The occupation of 7a₁ in H₂CMg from density matrices under an energy cap

H₂CMg is planar (yz), with C–Mg in that order along the twofold axis z. It has C–H = 1.09 Å, C–Mg = 1.95 Å and ∠HCMg = 117°. Ĥ is the Coulomb Hamiltonian of 8 electrons (12 more are frozen) in 8 orbitals: 5a₁² 2b₂² 6a₁² 2b₁² of Hartree–Fock (RHF) in cc-pVDZ, and the lowest 4 of the 6 virtual combinations closest to the ANO-RCC-MB space. Its rounded integrals define a finite-basis problem, not the continuum one. Energies are in mEh, with totals counted from E(RHF) = −238.464 Eh. The Fock levels are 5a₁ −795 (56% on C), 2b₂ −512 (55% on C), 6a₁ −331 (52% on C), 2b₁ −214 (71% on C), 7a₁ −17 (83% on Mg), 3b₂ 80 (98% on Mg), 3b₁ 148 (71% on Mg) and 8a₁ 310 (63% on Mg). Percentages are uncertified weights of orbitals on sets of like atoms and, below, of vectors in excitations i → a of the RHF determinant (only the largest are listed).

ψ is the lowest of 492 ¹A₁ states (in C₂v), and A is the occupation of 7a₁, the number of electrons in that orbital. Operators are projected on these states. Enclose ⟨A⟩ in ψ by semidefinite programs over the 352 elements of the one- and two-electron density matrices, given the electron number N, the spin S and an upper bound U on the energy. Bounds are rounded outwards. Widths are taken from the printed bounds; other table entries, intermediate steps and diagnostics use unrounded values.

The one-electron matrix of A has the rounded eigenvalues 0 (×7), 1. Filling the unrounded ones from either end with 4 pairs gives A₋ = 0 ≤ A ≤ A₊ = 2. Every state has ⟨O†O⟩ ≥ 0 for O ~ aa (D), a†a† (Q) and a†a (G), and ⟨O†O + OO†⟩ ≥ 0 for aaa (T1) and a†aa (T2). For O ~ a†a that keep its spin and spatial symmetry, the eigenstate ψ also obeys 8 Brillouin equations ⟨[Ĥ, O]⟩ = 0 (B) and, being the lowest, stability, ⟨[O†, [Ĥ, O]]⟩ ≥ 0 (St). So ⟨A⟩ lies between the extremes of A over all density matrices that pass these tests and have ⟨Ĥ⟩ ≤ U; no gap is needed. With U = −70.76, from full CI, verified dual solutions give these intervals, whose widths are in units of 0.120, the distance from RHF's 0 to the uncertified true 0.120:
conditions | largest block | seconds | energy ≥ | ⟨A⟩ | width
D and occupations ≤ 2 | 16 | 0.44 | −1678 | [A₋, A₊] | 17
DQ | 16 | 0.75 | −363 | [A₋, 1.86] | 16
DQG | 24 | 1.4 | −98 | [0.04, 1.33] | 11
DQG + B | 24 | 0.99 | −98 | [0.04, 1.28] | 10
DQG + T1 + T2 | 160 | 25 | −92 | [0.08, 1.28] | 10
DQG + T1 + T2 + B | 160 | 29 | −92 | [0.08, 1.21] | 9.4

B removes 3.9% of the DQG width. It cannot raise the energy bound, since the relaxed set is closed under orbital rotations. T1 and T2 take the distance from that bound to U from 27.24 to 21.24, for which a square-root law predicts a width of 1.29×√(21.24/27.24) ≈ 1.1; it is 1.2. Keeping occupations between 0 and 2, DQG + B gives [0.03, 1.41] without D, [0.02, 1.46] without Q and [0.00, 1.80] without G.

On states of this N and S, with the squares O†O sorted by O's spin, the DQG certificates read, with rounded multipliers, A − 0.04 ⪰ 0.00588(U − Ĥ) + squares, whose mean in ψ includes 66% from singlet G, 13% from triplet G and 8.5% from singlet D; and 1.33 − A ⪰ 0.00622(U − Ĥ) + squares, whose mean in ψ includes 44% from singlet Q, 18% from triplet G and 16% from singlet D. DQG's extreme one-electron density matrices (uncertified) differ most in:
element | of A | at the minimum | in ψ | at the maximum
7a₁ | 1 | 0.044 | 0.120 | 1.325
2b₁ | 0 | 1.879 | 1.878 | 0.874
6a₁–7a₁ | 0 | 0.005 | 0.071 | −0.392
2b₁–3b₁ | 0 | 0.089 | 0.044 | −0.206
The minimum has |⟨[Ĥ, O]⟩| = 9.9 for the rotation of 7a₁ into 8a₁, and a violated doublet T2 condition, led by a†(2b₁) a(3b₁) a(6a₁). The maximum has |⟨[Ĥ, O]⟩| = 130 for the rotation of 6a₁ into 7a₁, and a violated doublet T2 condition, led by a†(2b₁) a(3b₁) a(2b₁).

Looser caps give these intervals, beside the extremes over genuine states under the same cap:
cap U | all ¹A₁ states (uncertified) | DQG | DQG + B | DQG + B + St
none | – | [A₋, A₊] | [A₋, A₊] | [A₋, A₊]
0 (RHF) | [0.00, 1.23] | [A₋, 1.69] | [A₋, 1.61] | [A₋, 1.61]
−64.7 (CISD) | [0.03, 0.29] | [0.02, 1.37] | [0.02, 1.31] | [0.02, 1.31]
−70.76 (full CI) | [0.1156, 0.1242] | [0.04, 1.33] | [0.04, 1.28] | [0.04, 1.28]